Casimir bounds for Mn₆ as a face-sharing double cubane

All 6 sites are Mn²⁺ (s = 5/2). H = Σ J Sᵢ·Sⱼ over 11 bonds (model values, cm⁻¹):
J = 3 on 1–5, 1–6, 2–4
J = 2 on 2–3, 3–4
J = 1 on 1–2, 1–3, 1–4, 2–5, 2–6, 5–6
Bound E₀, the lowest of its 46,656 energies, by splitting H into solvable pieces.

Bounds are rounded outwards (lower ones down, upper ones up). Gaps, the slack and its shares come from the printed numbers.

If H is a sum of pieces, E₀ is at least the sum of their lowest eigenvalues. S(A) sums the spins on the sites A, so S(A)² = Σ s(s+1) + 2Σ Sᵢ·Sⱼ. Two such spins of sizes a and b, coupled to c (written a ⊗ b → c), have S(A)·S(B) = [c(c+1) − a(a+1) − b(b+1)]/2. Images are under (5 6).

Minimizing each bond, E₀ ≥ −6×(5/2)×(5/2 + 1) − 3×3×(5/2)×(5/2 + 1) − 2×2×(5/2)×(5/2 + 1) = −166.25. That would need S₁·S(2…6) = −5×8.75 = −43.75, below its minimum −33.75.

A star is a site with some of its neighbours. A linear program shares the couplings among stars:
  S₁·S(3,4,5,6) ≥ −(5/2)×(10 + 1) = −27.5
  0.5 S₂·S(3,4,5,6) ≥ −0.5×(5/2)×(10 + 1) = −13.75
  S₂·S(1,3,4) ≥ −(5/2)×(15/2 + 1) = −21.25
  0.5 S₅·S(1,2,6) ≥ −0.5×(5/2)×(15/2 + 1) = −10.625; likewise S₆·S(1,2,5)
  1.5 S₁·S(5,6) ≥ −1.5×(5/2)×(5 + 1) = −22.5
  0.5 S₃·S(2,4) ≥ −0.5×(5/2)×(5 + 1) = −7.5
  1.5 S₄·S(2,3) ≥ −1.5×(5/2)×(5 + 1) = −22.5
Pairs in several pieces get their full J: 1.5 + 1 + 0.5 = 3 on 1–5, 2–4; 1 + 2×0.5 = 2 on 2–3; 2×0.5 = 1 on 2–5, 5–6; 1.5 + 0.5 = 2 on 3–4 (and pairs equivalent by symmetry). So E₀ ≥ −27.5 − 13.75 − 21.25 − 2×10.625 − 22.5 − 7.5 − 22.5 = −136.25. No weights do better: ⟨Sᵢ·Sⱼ⟩ = −6.25 on 1–2, 1–3, 1–4, 2–5, 2–6; −7.5 on 1–5, 1–6, 2–3, 2–4, 3–4, 5–6 obeys all such inequalities at this energy. But it makes S(1,2,3,4)² = 35 + 2×(−3×6.25 − 3×7.5) = −47.5, below its minimum 0.

Adding triangles and tetrahedra:
  0.5 S(1,2,3,4)² ≥ 0
  0.5 S(1,2,5,6)² ≥ 0
  2 S₁·S(5,6) ≥ −2×(5/2)×(5 + 1) = −30
  0.5 S(2,3,4)² ≥ 0.5×(1/2)×(3/2) = 0.375
  −S₁·S₂ ≥ −(5/2)×(5/2) = −6.25
  S₂·S₄ ≥ −(5/2)×(5/2 + 1) = −8.75
Pairs in several pieces get their full J: 2×1 − 1 = 1 on 1–2; 2 + 1 = 3 on 1–5; 2×1 = 2 on 2–3, 3–4; 3×1 = 3 on 2–4. Subtract the squares' s(s+1) terms, 5.5×8.75 = 48.125. So E₀ ≥ −30 + 0.375 − 6.25 − 8.75 − 48.125 = −92.75. Bicliques such as S(1,2)·S(3,4,5,6) gain nothing.

S(A)², S(B)² and S(A)·S(B) commute, so mixed pieces are solvable too, bonded or not:
  S₁·S(2…6) + (1/6) S(2…6)² is least at 5/2 ⊗ 15/2 → 5: (−85/4) + (1/6)×(255/4) = −85/8
  (2/3) S₂·S(3,4,5,6) + (1/12) S(3,4,5,6)² is least at 5/2 ⊗ 10 → 15/2: (2/3)×(−55/2) + (1/12)×110 = −55/6
  −(1/2) S(3,4)·S(5,6) + (1/4) S(3,4)² is least at 5 ⊗ 5 → 10: −(1/2)×25 + (1/4)×30 = −5
  2 S₁·S(5,6) + (1/4) S(5,6)² is least at 5/2 ⊗ 5 → 5/2: 2×(−15) + (1/4)×30 = −45/2
  S₃·S(2,4) + S(2,4)² is least at 5/2 ⊗ 1 → 3/2: (−7/2) + 2 = −3/2
Pairs in several pieces get their full J: 2 + 1 = 3 on 1–5; 1 + 2/3 + 1/3 = 2 on 2–3; 2 + 2/3 + 1/3 = 3 on 2–4; 2/3 + 1/3 = 1 on 2–5; 1 + 1/2 + 1/3 + 1/6 = 2 on 3–4; 1/3 + 1/6 − 1/2 = 0 on 3–5, 4–5; 1/2 + 1/3 + 1/6 = 1 on 5–6. Subtract the squares' s(s+1) terms, (25/6)×(35/4) = 875/24. So E₀ ≥ −85/8 − 55/6 − 5 − 45/2 − 3/2 − 875/24 = −341/4.

Any state's mean energy bounds E₀ from above. A collinear state with 3, 4, 5, 6 down frustrates 1–2, 3–4, 5–6 and gives −3×18.75 − 12.5 − 4×6.25 + 2×6.25 + 12.5 = −68.75. In a coupled state Sᵢ acts as gᵢS(A) (projection theorem), with g = 1 at first. Joining A to B adds the energy K times the product S(A)·S(B), where K = Σ J gᵢgⱼ over the bonds between them:
  Align S(5,6) to 5: g = 1/2, inner bonds 1×6.25 = 6.25.
  S₃ with S₄, 5/2 ⊗ 5/2 → 4: product (20 − 8.75 − 8.75)/2 = 1.25, K = 2, energy 2.5; g scales by 1/2 and 1/2.
  S₁ with S(5,6), 5/2 ⊗ 5 → 5/2: product (8.75 − 8.75 − 30)/2 = −15, K = 2×3×(1/2) = 3, energy −45; g scales by (8.75 − 15)/8.75 = −5/7 and 12/7.
  S(1,5,6) with S(3,4), 5/2 ⊗ 4 → 13/2: product (48.75 − 8.75 − 20)/2 = 10, K = 2×1×(−5/7)×(1/2) = −5/7, energy −50/7; g scales by (8.75 + 10)/48.75 = 5/13 and 8/13.
  S(1,3,4,5,6) with S₂, 13/2 ⊗ 5/2 → 4: product (20 − 48.75 − 8.75)/2 = −18.75, K = 1×(−25/91) + 2×(4/13) + 3×(4/13) + 2×1×(30/91) = 25/13, energy −1875/52.
So E₀ ≤ 6.25 + 2.5 − 45 − 50/7 − 1875/52 = −7230/91, with S = 4.

method | certified E₀ | relative gap to −81.863
11 bonds | ≥ −166.250 | 103%
+ 68 stars | ≥ −136.250 | 66%
+ 10 triangles and tetrahedra | ≥ −92.750 | 13%
+ 15 bicliques | ≥ −92.750 | 13%
5 pieces as above | ≥ −85.250 | 4.1%
SDP, ⟨O†O⟩ ≥ 0 for O linear in the spins (11 moments, <0.1 s) | ≥ −97.037 | 19%
SDP, O quadratic (87 moments, <0.1 s) | ≥ −82.070 | 0.25%
collinear | ≤ −68.750 | 16%
coupled | ≤ −79.450 | 2.9%
diagonalization (blocks ≤ 609, 0.4 s) | −81.864 to −81.863 | 0

Uncertified ⟨Sᵢ·Sⱼ⟩, averaged over images, in the ground state (coupled state in brackets): 5.64 (5.15) on 1–2, −4.78 (−3.57) on 1–3, −4.64 (−3.57) on 1–4, −7.35 (−7.50) on 1–5, −4.81 (−5.77) on 2–3, −6.82 (−5.77) on 2–4, −6.10 (−6.18) on 2–5, 1.04 (1.25) on 3–4, 6.25 (6.25) on 5–6. The last split's slack, −81.863 + 85.25 = 3.387, divides among its pieces by how far their means in that state (from unrounded correlations) exceed their minima:
piece | mean | minimum | share with images
S₃·S(2,4) + S(2,4)² | 0.08 | −1.5 | 47%
2 S₁·S(5,6) + 0.25 S(5,6)² | −21.91 | −22.5 | 17%
(2/3) S₂·S(3,4,5,6) + (1/12) S(3,4,5,6)² | −8.63 | −55/6 | 16%
−0.5 S(3,4)·S(5,6) + 0.25 S(3,4)² | −4.50 | −5 | 15%
S₁·S(2…6) + (1/6) S(2…6)² | −10.45 | −10.625 | 5%

Diagonalization finds S = 4 for the ground state. It puts other total spins, led by 3, above −81.266, so at least 0.597 cm⁻¹ higher.